Ising model on the pyrochlore lattice, with J₁, J₃, J₃′, J₄ and J₅

The infinite pyrochlore lattice has sites (0,0,0), (1,1,0), (1,0,1), (0,1,1), repeated with periods (2,2,0), (2,0,2) and (0,2,2), with metric R² = x² + y² + z². Each site has a spin σ = ±1, and H = Σ J σᵢσⱼ, counting each pair once, with couplings labelled by symmetry class.

class | R² | example | pairs per site
1 | 2 | (0,0,0) to (1,1,0) | 3
3 | 8 | (0,0,0) to (−2,2,0), no site at its midpoint | 3
3′ | 8 | (0,0,0) to (2,2,0), a site at its midpoint | 3
4 | 10 | (0,0,0) to (−3,1,0) | 6
5 | 14 | (0,0,0) to (3,2,1) | 12

Bound the ground-state energy per site, E₀, for (J₁, J₃, J₃′, J₄, J₅) = (−4, 2, 1, −1, 1), (3, −1, −1, 1, 1), (6, −4, 3, 1, −1) and (5, 1, 5, 4, 3).

With spatial averages C = ⟨σᵢσⱼ⟩, the energy per site is E = 3J₁C₁ + 3J₃C₃ + 3J₃′C₃′ + 6J₄C₄ + 12J₅C₅. An inequality that holds in every state of a small cluster can be averaged over all the cluster's symmetry images. That makes it a linear constraint on these moments in any configuration, periodic or not. Below, a, b, c, … are the values on a cluster's sites, in order, and brackets give the classes of their pairs. Each step adds a constraint that the last optimum violates, and minimizes E again. The steps were picked from a wider search, with the final certificate known.

For (−4, 2, 1, −1, 1), E = −12C₁ + 6C₃ + 3C₃′ − 6C₄ + 12C₅. Term by term, E ≥ −39 at the moments (C₁, C₃, C₃′, C₄, C₅) = (1, −1, −1, 1, −1).
On the triangle a (3,−1,0), b (0,0,0), c (0,1,1) [bc in class 1; ab in 4; ac in 5], ⟨(a−b+c)²⟩ = 3 − 2C₁ − 2C₄ + 2C₅ ≥ 1, as the sum is odd, so L₁ = 1 − C₁ − C₄ + C₅ ≥ 0. It was −2 at the last optimum; now linear programming gives E ≥ −27 at (1, −1, −1, −1, −1).
On the straight row a (0,0,0), b (1,1,0), c (2,2,0) [ab, bc in 1; ac in 3′], (a−b+c)² ≥ 1 gives L₂ = 1 − 2C₁ + C₃′ ≥ 0. It was −2; now E ≥ −21 at (1, −1, 1, −1, −1).
On (3,1,−2), (0,0,0), (2,3,1) [all pairs in class 5], (a+b+c)² ≥ 1 gives L₃ = 1 + 3C₅ ≥ 0. It was −2; now E ≥ −17 at (1, −1, 1, −1/3, −1/3).
On (0,0,0), (−2,2,0), (−2,0,2) [all pairs in class 3], (a+b+c)² ≥ 1 gives L₄ = 1 + 3C₃ ≥ 0. It was −2; now E ≥ −13 at (1, −1/3, 1, −1/3, −1/3).
The certificate is E + 13 = 6L₁ + 3L₂ + 2L₃ + 2L₄, in which no term is negative. From above, a search of periodic cells suggests σ = −1 only where y ≡ 0, 1 mod 4 (8-site cell). Per cell 8 of 24, 16 of 24, 16 of 24, 16 of 48 and 64 of 96 pairs are antiparallel, and the moments are (1/3, −1/3, −1/3, 1/3, −1/3), so E₀ = −13.
Relative to the ordering energy (a uniformly random configuration’s energy minus this one’s), 13, the gap went 200%, 108%, 62%, 31%, 0, and dropping one constraint reopens it to 62% (L₁), 46% (L₂), 31% (L₃) or 31% (L₄). The simpler choice of σ = +1 everywhere has moments (1, 1, 1, 1, 1), so the certificate's nonzero terms are L₃ = 4 and L₄ = 4, and it lies 2·4 + 2·4 = 16 above the lower bound.

For (3, −1, −1, 1, 1), E = 9C₁ − 3C₃ − 3C₃′ + 6C₄ + 12C₅. With L₁ to L₄, E ≥ −25 at (−1, 1, 1, −1, −1/3).
On (0,0,0), (−1,3,0), (−3,0,1) [ab, ac in 4; bc in 5], (a+b+c)² ≥ 1 gives L₅ = 1 + 2C₄ + C₅ ≥ 0. It was −4/3; now E ≥ −21 at (−1, 1, 1, −1/3, −1/3).
On (0,0,0), (1,1,0), (1,0,1) [all pairs in class 1], (a+b+c)² ≥ 1 gives L₆ = 1 + 3C₁ ≥ 0. It was −2; now E ≥ −15 at (−1/3, 1, 1, −1/3, −1/3).
The certificate is E + 15 = 3L₃ + 3L₅ + 3L₆ + 3(1 − C₃) + 3(1 − C₃′). Take σ = −1 only where z ≡ 0 mod 2 (4-site cell). Per cell 8 of 12, 0 of 12, 0 of 12, 16 of 24 and 32 of 48 pairs are antiparallel, which matches the optimum, so E₀ = −15.
Relative to the ordering energy, 15, the gap went 67%, 40%, 0, and dropping one constraint reopens it to 40% (L₃), 27% (L₅) or 40% (L₆). For general couplings the multipliers are 4J₅ − J₄ on L₃, 3J₄ on L₅, J₁ on L₆, −3J₃ on (1 − C₃) and −3J₃′ on (1 − C₃′). Varying J₃ alone, the proof holds for J₃ ≤ 0.

For (6, −4, 3, 1, −1), E = 18C₁ − 12C₃ + 9C₃′ + 6C₄ − 12C₅. With L₁ to L₆, E ≥ −45 at (−1/3, 1, −1, −1, 1).
On (0,0,0), (−2,2,0), (1,0,1) [ac in 1; ab in 3; bc in 5], (a−b+c)² ≥ 1 gives L₇ = 1 + C₁ − C₃ − C₅ ≥ 0. It was −4/3; now E ≥ −29 at (−1/3, −1/3, −1, −1, 1).
On the sites of L₂, (a+b+c)² ≥ 1 gives L₈ = 1 + 2C₁ + C₃′ ≥ 0. It was −2/3; now E ≥ −27 at (0, 0, −1, −1, 1).
On (0,2,−2), (0,0,0), (−3,1,0) [ab in 3; bc in 4; ac in 5], (b+c−a)² ≥ 1 gives L₉ = 1 − C₃ + C₄ − C₅ ≥ 0. It was −1; now E ≥ −21 at (0, 1, −1, 0, 0).
The certificate is E + 21 = 6L₇ + 6L₈ + 6L₉ + 3(1 + C₃′). Take σ = −1 only at (0,0,0), (−2,2,0), (3,3,0), (1,0,1), (0,1,1), (3,2,1), (2,3,1), (0,−2,2), (1,−1,2), (−2,0,2), (−1,1,2), (0,−1,3), (−1,0,3), (2,1,3), (1,2,3), (1,1,4), with periods (4,4,0), (4,0,4), (0,4,4) (32-site cell). Per cell 48 of 96, 0 of 96, 96 of 96, 96 of 192 and 192 of 384 pairs are antiparallel, which matches the optimum, so E₀ = −21.
Relative to the ordering energy, 21, the gap went 114%, 38%, 29%, 0, and dropping one constraint reopens it to 29% (L₇), 19% (L₈) or 29% (L₉). For general couplings the multipliers are −6J₄ − 12J₅ on L₇, (3J₁ + 6J₄ + 12J₅)/2 on L₈, 6J₄ on L₉, 12J₅ − 3J₃ on (1 − C₃) and (6J₃′ − 3J₁ − 6J₄ − 12J₅)/2 on (1 + C₃′). Varying J₃ alone, the proof holds for J₃ ≤ −4.

For (5, 1, 5, 4, 3), E = 15C₁ + 3C₃ + 15C₃′ + 24C₄ + 36C₅. With L₁ to L₉, E ≥ −36 at (0, −1/3, −1, −1/3, −1/3).
On a (0,0,0), b (1,1,0), c (3,3,0), d (1,0,1), e (0,1,1), f (3,0,3), g (0,3,3), add these lines, whose means follow the arrows:
  bd + be + de − (ab + ad + ae) → 0, in class 1
  bc + df + eg → 3C₃′
  bf + bg + cd + ce + dg + ef → 6C₅
  cf + cg + fg − (ac + af + ag) → 0, in a further class 7′, with R² = 18
Over 2⁷ states the least sum is −3, so L₁₀ = 1 + C₃′ + 2C₅ ≥ 0. It was −2/3; now E ≥ −31 at (−1/3, −1/3, −1/3, −1/3, −1/3).
On a (3,−1,0), b (0,0,0), c (1,1,0), d (2,2,0), e (3,−2,1), f (0,1,1), g (0,−2,2), k (3,0,3), l (2,1,3), add:
  3kl + 2(ae + bc + cd) − bf → 8C₁
  2(ac + bg) + ek − fl → 4C₃
  2bd → 2C₃′
  4(cl + eg) + 2(ab + ak + dl) → 14C₄
  6gl + 5(bl + el) + 4(ag + al + cg + ck + gk) + 3be + 2(ce + dk) + fk → 44C₅
  bk − ef → 0, in class 7′
Over 2⁹ states the least sum is −16, so L₁₁ = 8 + 4C₁ + 2C₃ + C₃′ + 7C₄ + 22C₅ ≥ 0. It was −4; now E ≥ −1199/41 at (−17/123, −1/3, −89/123, −53/123, −17/123).
On a (3,0,−1), b (2,1,−1), c (2,−2,0), d (3,−1,0), e (0,0,0), f (4,0,0), g (1,1,0), k (2,2,0), l (3,−2,1), m (0,1,1), o (4,1,1), p (3,2,1), r (1,−1,2), s (3,1,2), t (3,0,3), u (2,1,3), add:
  3(ad + bg + df + gk + os + ps) + 2(ab + cd + dl + eg + fo + gm + kp + st + su) − (af + bk + op) → 33C₁
  4(dg + ds + gs) + 2(ap + bo + fk) − 2(ce + lt + mu) → 12C₃
  4(dr + gr + rs) + 3(al + bm + cf + ek + ou + pt) → 30C₃′
  4(cg + de + dt + gu + ls + ms) + 3(as + bs + dk + dp + fg + go) + 2(ae + bc + ft + ku + lo + mp) → 54C₄
  4(cm + ct + el + eu + lu + mt) + 3(am + bl + co + cs + dm + du + ep + es + fu + gl + gt + kt) + 2(ar + br + fr + kr + or + pr) → 72C₅
  2(cr + er + lr + mr + rt + ru) − (ac + ak + ao + be + bf + bp + fl + fp + km + ko + ot + pu) → 0, in a further class 2, with R² = 6
Over 2¹⁶ states the least sum is −43, so L₁₂ = 43 + 33C₁ + 12C₃ + 30C₃′ + 54C₄ + 72C₅ ≥ 0. It was −840/41; now E ≥ −7661/327 at (−311/981, 1, −359/981, −65/327, −311/981).
On a cluster of 14 sites, optimized weights (not listed), checked on all 2¹⁴ states, give L₁₃ = 202 + 165C₁ − 24C₃ + 141C₃′ + 274C₄ + 286C₅ ≥ 0. It was −69692/981; now E ≥ −7690/359 at (−319/1077, 160/1077, −439/1077, −29/1077, −319/1077).
On a (2,0,−2), b (3,1,−2), c (3,0,−1), d (2,1,−1), e (3,−1,0), f (0,0,0), g (4,0,0), k (1,1,0), l (2,2,0), m (3,3,0), o (2,−1,1), p (1,0,1), r (0,1,1), s (4,1,1), t (3,2,1), u (2,3,1), v (2,0,2), w (3,1,2), add:
  6(cd + kp + lt) + 3(ac + ad + bc + bd + fk + fp + kr + lm + lu + mt + pr + tu) + ce + cg + op + pv + st + tw → 60C₁
  3(al + bk + dr + du + fl + km) → 18C₃′
  4(ap + bt + cf + cm + pu + rt) → 24C₄
  10(am + ar + bf + bu + fu + mr) + 4(at + bp + cr + cu + ft + mp) + as + bo + er + fw + gu + mv → 90C₅
  3(ak + bl + df + dm + ku + lr) − (ae + bg + co + cs + ep + es + ev + fo + go + gt + gw + ms + ow + pw + rv + sv + tv + uw) → 0, in class 2
Over 2¹⁸ states the least sum is −48, so L₁₄ = 8 + 10C₁ + 3C₃′ + 4C₄ + 15C₅ ≥ 0. It was −264/359; now E ≥ −1144186/53519 at (−32263/160557, 23248/160557, −65935/160557, −13589/160557, −47311/160557).
The certificate is E + 1144186/53519 = (472449/214076)L₁₀ + (5127/53519)L₁₁ + (61831/214076)L₁₂ + (5865/214076)L₁₃ + (3024/53519)L₁₄. Take σ = −1 only at (1,−1,−2), (0,2,−2), (1,3,−2), (1,−2,−1), (0,0,0), (1,1,0), (1,5,0), (1,0,1), (3,2,1), (0,5,1), (0,−2,2), (3,1,2), (1,3,2), (1,−2,3), (1,2,3), (0,3,3), (1,0,5), (0,1,5), with periods (4,0,0), (2,6,0), (2,0,6) (36-site cell). Per cell 64 of 108, 48 of 108, 72 of 108, 128 of 216 and 256 of 432 pairs are antiparallel, and the moments are (−5/27, 1/9, −1/3, −5/27, −5/27), so −1144186/53519 ≤ E₀ ≤ −167/9. The gap, (472449/214076)·(8/27) + (5127/53519)·(16/9) + (61831/214076)·(44/9) + (5865/214076)·(488/27) + (3024/53519)·(44/27) = 1360001/481671, comes from L₁₀ = 8/27, L₁₁ = 16/9, L₁₂ = 44/9, L₁₃ = 488/27 and L₁₄ = 44/27. The search did not close it.
Relative to the ordering energy, 167/9, the gap went 94%, 67%, 58%, 26%, 15%, 15%, and dropping one constraint widens it to 22% (L₁₀), 16% (L₁₁), 27% (L₁₂) or 26% (L₁₃). Dropping another loses only 0.22% (L₁₄) of that energy. The simpler choice of σ = −1 only at (0,0,0), (5,1,0), (2,2,0), (3,3,0), (0,4,0), (5,0,1), (0,1,1), (4,1,1), (1,4,1), (3,1,2), (1,3,2), (3,0,3), (0,1,5), with periods (4,−2,2), (2,4,−2), (−2,2,4) (28-site cell) has moments (−1/7, 1/7, −3/7, −1/21, −17/84), so the certificate's nonzero terms are L₁₀ = 1/6, L₁₁ = 5/2, L₁₂ = 10, L₁₃ = 611/14 and L₁₄ = 173/84, and it lies (472449/214076)·(1/6) + (5127/53519)·(5/2) + (61831/214076)·10 + (5865/214076)·(611/14) + (3024/53519)·(173/84) = 1801098/374633 above the lower bound.

The searches whose results were kept took 4 s.